Certified bond orders and charges of 2,1,3-benzothiadiazole in the Hubbard model

The molecule is C₆H₄N₂S, with the SMILES c1ccc2nsnc2c1. Its nine heavy atoms, numbered in that order, have one π orbital each, and the 10 bonds are 1–2–…–9, 1–9 and 4–8. The Hamiltonian is H = −t Σ hᵢⱼ + Σ εᵢnᵢ + U Σ nᵢ↑nᵢ↓, where hᵢⱼ = Σσ (c†ᵢσ cⱼσ + h.c.) hops along a bond. Here t = 1 and U = 1.5, so energies are in units of t. The site energy εᵢ is −0.5 on nitrogens 5 and 7, −1.75 on sulfur 6, and 0 elsewhere.

Consider the lowest state of this finite lattice model with 10 π electrons and total spin S = Sᶻ = 0, or the equal mixture if there are several. We bound its expectation values of 12 local operators X, such as h₁₉, n₆, n₃↑n₃↓ and S₁·S₉. A bond's order is ⟨hᵢⱼ⟩/2.

Bounds are rounded outwards (lower ones down, upper ones up). Ratios and percentages come from the printed numbers.

The Hückel levels are −2.905, −1.961, −1.326, −1.122, −0.566, 0.509, 1.228, 1.238 and 2.154, so 10 free electrons close a shell below a gap of 1.075. Atom by atom, the frontier orbitals are (0.28, −0.28, −0.43, 0.03, 0.48, 0, −0.48, −0.03, 0.43) at −0.566 and (0.25, 0.25, −0.37, −0.06, 0.46, −0.41, 0.46, −0.06, −0.37) at 0.509. A Lanczos vector of spin 0 over 15,876 determinants shows that the lowest singlet has ⟨H⟩ ≤ −11.8053, against −11.5001 for the best determinant found, a correlation energy of 0.3052. So that singlet's ⟨X⟩ lies between the least and greatest values over all moments that obey its ceiling on ⟨H⟩, make ⟨A†B⟩ a positive semidefinite matrix, and have ⟨A†Z⟩ = 0 for Z = Σnᵢ − 10 and the total Sᶻ and S⁺. They are also invariant under spin rotations and the symmetry (1↔2, 3↔9, 4↔8, 5↔7). A and B run over 1, cᵢσ, nᵢ, nᵢ↑nᵢ↓, cᵢ↑cᵢ↓ and the spins Sᵢ and the families below, together with adjoints, spin-rotated images and i ↔ j.

level | added | moments | ⟨H⟩ ≥ | room under the ceiling | room/correlation energy | seconds for all X
1 | nᵢ↓cᵢ↑ on the 9 atoms | 202 | −11.9969 | 0.1916 | 63% | 3.5
2 | Sᶻᵢcⱼ↑ + S⁻ᵢcⱼ↓ on the 10 bonds | 430 | −11.8882 | 0.0829 | 27% | 8.4
3 | Sᶻᵢcₖ↑ + S⁻ᵢcₖ↓ on the 13 pairs i, k two bonds apart; c†c and cc on all 36 pairs (the D, Q and G conditions) | 1670 | −11.8293 | 0.0240 | 7.9% | 260
4 | stationarity conditions, ⟨[H, A†B]⟩ = 0, true of any eigenstate, for A and B of the form cᵢ↑ or nᵢ↓cᵢ↑ | 1686 | −11.8273 | 0.0220 | 7.2% | 240

Each end of each interval on ⟨X⟩ has its own verified certificate.

X | free electrons | level 1 | level 2 | level 3 | level 4 | symmetry-averaged trial state
h₁₂ | 1.168 | [0.61, 1.61] | [0.80, 1.46] | [0.947, 1.307] | [1.080, 1.180] | 1.131
h₁₉ | 1.486 | [0.95, 1.71] | [1.14, 1.63] | [1.294, 1.553] | [1.392, 1.467] | 1.440
h₃₄ | 1.055 | [0.64, 1.40] | [0.77, 1.29] | [0.889, 1.168] | [0.995, 1.061] | 1.027
h₄₅ | 1.246 | [0.79, 1.51] | [0.94, 1.43] | [1.060, 1.323] | [1.166, 1.224] | 1.198
h₄₈ | 0.984 | [0.48, 1.39] | [0.66, 1.26] | [0.816, 1.136] | [0.950, 1.016] | 0.989
h₁₉ − h₄₈ | 0.502 | [−0.12, 0.94] | [0.09, 0.78] | [0.270, 0.630] | [0.403, 0.493] | 0.451
n₃ | 1.009 | [0.81, 1.23] | [0.88, 1.15] | [0.9443, 1.0843] | [1.0031, 1.0255] | 1.0138
n₆ | 1.568 | [1.20, 1.78] | [1.30, 1.70] | [1.396, 1.606] | [1.482, 1.525] | 1.504
n₃↑n₃↓ | 0.254 | [0.06, 0.32] | [0.115, 0.277] | [0.1556, 0.2434] | [0.1883, 0.2126] | 0.2019
n₆↑n₆↓ | 0.615 | [0.28, 0.79] | [0.37, 0.72] | [0.455, 0.634] | [0.524, 0.566] | 0.547
S₁·S₉ | −0.207 | [−0.59, 0.59] | [−0.40, −0.16] | [−0.335, −0.220] | [−0.298, −0.253] | −0.276
S₄·S₈ | −0.091 | [−0.56, 0.56] | [−0.24, −0.01] | [−0.174, −0.064] | [−0.150, −0.085] | −0.118

Level 2 proves that bond 1–9 has a higher order than 4–8. Level 3 proves that the interaction lowers ⟨n₃↑n₃↓⟩ and that the interaction lowers ⟨S₁·S₉⟩. Level 4 proves that atom 3 has a negative π charge. Subtracting level 4's intervals of h₁₉ and h₄₈ would give [0.376, 0.517], 1.57 times as wide as bounding the difference itself. Stationarity narrows the intervals by 41% for S₄·S₈ up to 84% for n₃.

A worse trial state raises the ceiling. At level 3 the interval for h₄₈ then grows like this:

ceiling raised by | room | interval | width/√room
0 | 0.0240 | [0.816, 1.136] | 2.1
0.02 | 0.0440 | [0.756, 1.190] | 2.1
0.07 | 0.0940 | [0.649, 1.280] | 2.1
0.4 | 0.4240 | [0.253, 1.570] | 2.0

From the first row to the third, the width goes as the room to the power 0.50, near the ½ expected if the least energy at fixed ⟨X⟩ is quadratic in ⟨X⟩.